Young-diagram inequalities for an SU(4) strip with two sites, one triangle and one square per cell

For each n ∈ ℤ, the sites aₙ and bₙ have four states (colours), P swaps two sites, and

H = Σₙ [P(aₙ, bₙ) + P(aₙ, aₙ₊₁) + P(aₙ, aₙ₊₂) + P(bₙ, bₙ₊₂)].

Bound the ground-state energy per cell, e, in exact rationals.

Bounds are rounded outwards (lower ones down, upper ones up), but values after ≈ are rounded to the nearest. The gap and percentages come from the printed bounds.

Averaged over n, let x = ⟨P(aₙ, bₙ)⟩, y = ⟨P(aₙ, aₙ₊₁)⟩, z = ⟨P(aₙ, aₙ₊₂)⟩ and u = ⟨P(bₙ, bₙ₊₂)⟩, so that e = x + y + z + u. A block here is two groups of sites, with one coupling inside each and one between them. The sum P(A) of all swaps in a group equals Σ(column − row) over the boxes of its Young diagram, which has at most four rows and is written by row lengths. The swaps across are P(A; B) = P(A ∪ B) − P(A) − P(B), and α⊗β → γ gives the diagrams of A, B and A ∪ B. A block's lowest level, averaged over its images under the lattice's symmetries, is a linear inequality on the means, and a linear program combines these.

Single bonds give x ≥ −1, y ≥ −1, z ≥ −1 and u ≥ −1, so e ≥ −1 − 1 − 1 − 1 = −4. Such blocks of three or four gain nothing in x, y, z and u alone.

Blocks of five sites:
- P(a₁, b₂, a₃, a₄; a₂) is least for [211]⊗[1] → [2111], at −5 + 2 = −3, so x + 2y + z ≥ −3 (the last optimum had −4).
- P(a₁, a₂, b₃, a₅; a₃) is least for [211]⊗[1] → [2111], at −5 + 2 = −3, so x + y + 2z ≥ −3 (was −4).
Then e = (1/3)x + (1/3)(x + 2y + z) + (1/3)(x + y + 2z) + u ≥ −1/3 − 1 − 1 − 1 = −10/3 ≈ −3.3333. An optimal point is x = −1, y = −2/3, z = −2/3, u = −1.

Blocks of six sites:
- P(a₁, a₂, b₃, a₄, a₅; a₃) is least for [221]⊗[1] → [2211], at −5 + 2 = −3, tied with [311]⊗[1] → [3111], so x + 2y + 2z ≥ −3 (was −11/3).
Then e = (1/2)x + (1/2)(x + 2y + 2z) + u ≥ −1/2 − 3/2 − 1 = −3. An optimal point is x = −1, y = −4/5, z = −1/5, u = −1.

Bring in the uncoupled p = ⟨P(aₙ, bₙ₊₂) + P(bₙ, aₙ₊₂)⟩/2, which must cancel in the end:
- 2P(b₁, a₃; b₃) − P(b₁, a₃) is least for [11]⊗[1] → [111], at 2(−3 + 1) − (−1) = −3, tied with [2]⊗[1] → [21], so 2x + 2u − p ≥ −3.
- P(b₁, a₃, a₅, b₅; b₃) is least for [211]⊗[1] → [2111], at −5 + 2 = −3, so x + 2u + p ≥ −3.
Then e = (1/2)(x + 2y + 2z) + (1/6)(2x + 2u − p) + (1/6)(x + 2u + p) + (1/3)u ≥ −3/2 − 1/2 − 1/2 − 1/3 = −17/6 ≈ −2.8333. An optimal point is x = −2/3, y = −5/6, z = −1/3, u = −1, p = −1/3.

Bring in the uncoupled q = ⟨P(bₙ, bₙ₊₄)⟩, which must cancel in the end:
- 3P(a₃, b₃, b₅; b₁, a₅) + P(a₃, b₃, b₅) is least for [111]⊗[2] → [2111], at 3(−5 + 3 − 1) + (−3) = −12, tied with [21]⊗[11] → [2111], so 4x + 3z + 4u + 7p + 3q ≥ −12.
- 2P(b₁, b₃, a₅; a₃, b₅) − P(a₃, b₅) is least for [111]⊗[2] → [2111], at 2(−5 + 3 − 1) − 1 = −7, tied with [21]⊗[11] → [2111] and [21]⊗[2] → [221], so 4x + 2z + 2u + p + 2q ≥ −7.
- 3P(b₁, a₃, b₅; b₃) − P(b₁, a₃, b₅) is least for [111]⊗[1] → [1111], at 3(−6 + 3) − (−3) = −6, tied with [21]⊗[1] → [211] and [3]⊗[1] → [31], so 3x + 6u − 2p − q ≥ −6.
- 2P(a₁, a₃; a₂) − P(a₁, a₃) is least for [11]⊗[1] → [111], at 2(−3 + 1) − (−1) = −3, tied with [2]⊗[1] → [21], so 4y − z ≥ −3.
- 2P(b₁, b₅; b₃) − P(b₁, b₅) is least for [11]⊗[1] → [111], at 2(−3 + 1) − (−1) = −3, tied with [2]⊗[1] → [21], so 4u − q ≥ −3.
Then e = (167/382)(x + 2y + 2z) + (4/191)(4x + 3z + 4u + 7p + 3q) + (9/191)(4x + 2z + 2u + p + 2q) + (37/382)(3x + 6u − 2p − q) + (6/191)(4y − z) + (23/382)(4u − q) ≥ −501/382 − 48/191 − 63/191 − 111/191 − 18/191 − 69/382 = −525/191 ≈ −2.7487. An optimal point is x = −104/191, y = −323/382, z = −73/191, u = −373/382, p = −56/191, q = −173/191.

All two-group blocks of up to six among nine consecutive sites (ordered a₁, b₁, a₂, …), with 13 unknowns, give e ≥ −758/279 ≈ −2.7168 from 9 inequalities, a separate certificate that is not printed. The uncoupled p and q were picked with hindsight, by trying subsets of the means in this program's certificate.

From above, take products of antisymmetrized blocks. A swap is −1 inside one, and between blocks its mean is the chance of equal colours. Periods of 1, 2, 3 and 4 cells were searched.
- Single sites, repeated every three cells: give colour 1 to a₁, b₂, colour 2 to b₁, a₂, colour 3 to a₃ and colour 4 to b₃. Then x = 0, y = 0, z = 0 and u = 0, so e ≤ 0.
- Pairs, repeated every four cells: antisymmetrize a₁b₁ in colours {1, 2}, a₂b₂ in colours {3, 4}, a₃b₃ in colours {3, 4} and a₄b₄ in colours {1, 2}. Then x = −1, y = (2×0 + 2×1/2)/4 = 1/4, z = 0 and u = 0, so e ≤ −3/4 = −0.75.
- Up to four sites, repeated every four cells: antisymmetrize a₁b₁a₃b₃ in a singlet and a₂b₂a₄b₄ in a singlet. Then x = −1, y = 1/4, z = (−2×1 + 2×1/4)/4 = −3/8 and u = (−2×1 + 2×1/4)/4 = −3/8, so e ≤ −3/2 = −1.5.

Numerically, weighted clusters of 8 sites certify e ≥ −3.037 (1 s), and a matrix-product state of bond dimension 32 certifies e ≤ −1.572 (22 s). The gap between the rational bounds −758/279 (from all two-group blocks) and −3/2 is 1.217, about 47% of the best upper bound's depth below the infinite-temperature energy of 1.

The matrix-product state has x = −0.693, y = −0.334, z = −0.226, u = −0.319, p = −0.097 and q = 0.421 (uncertified).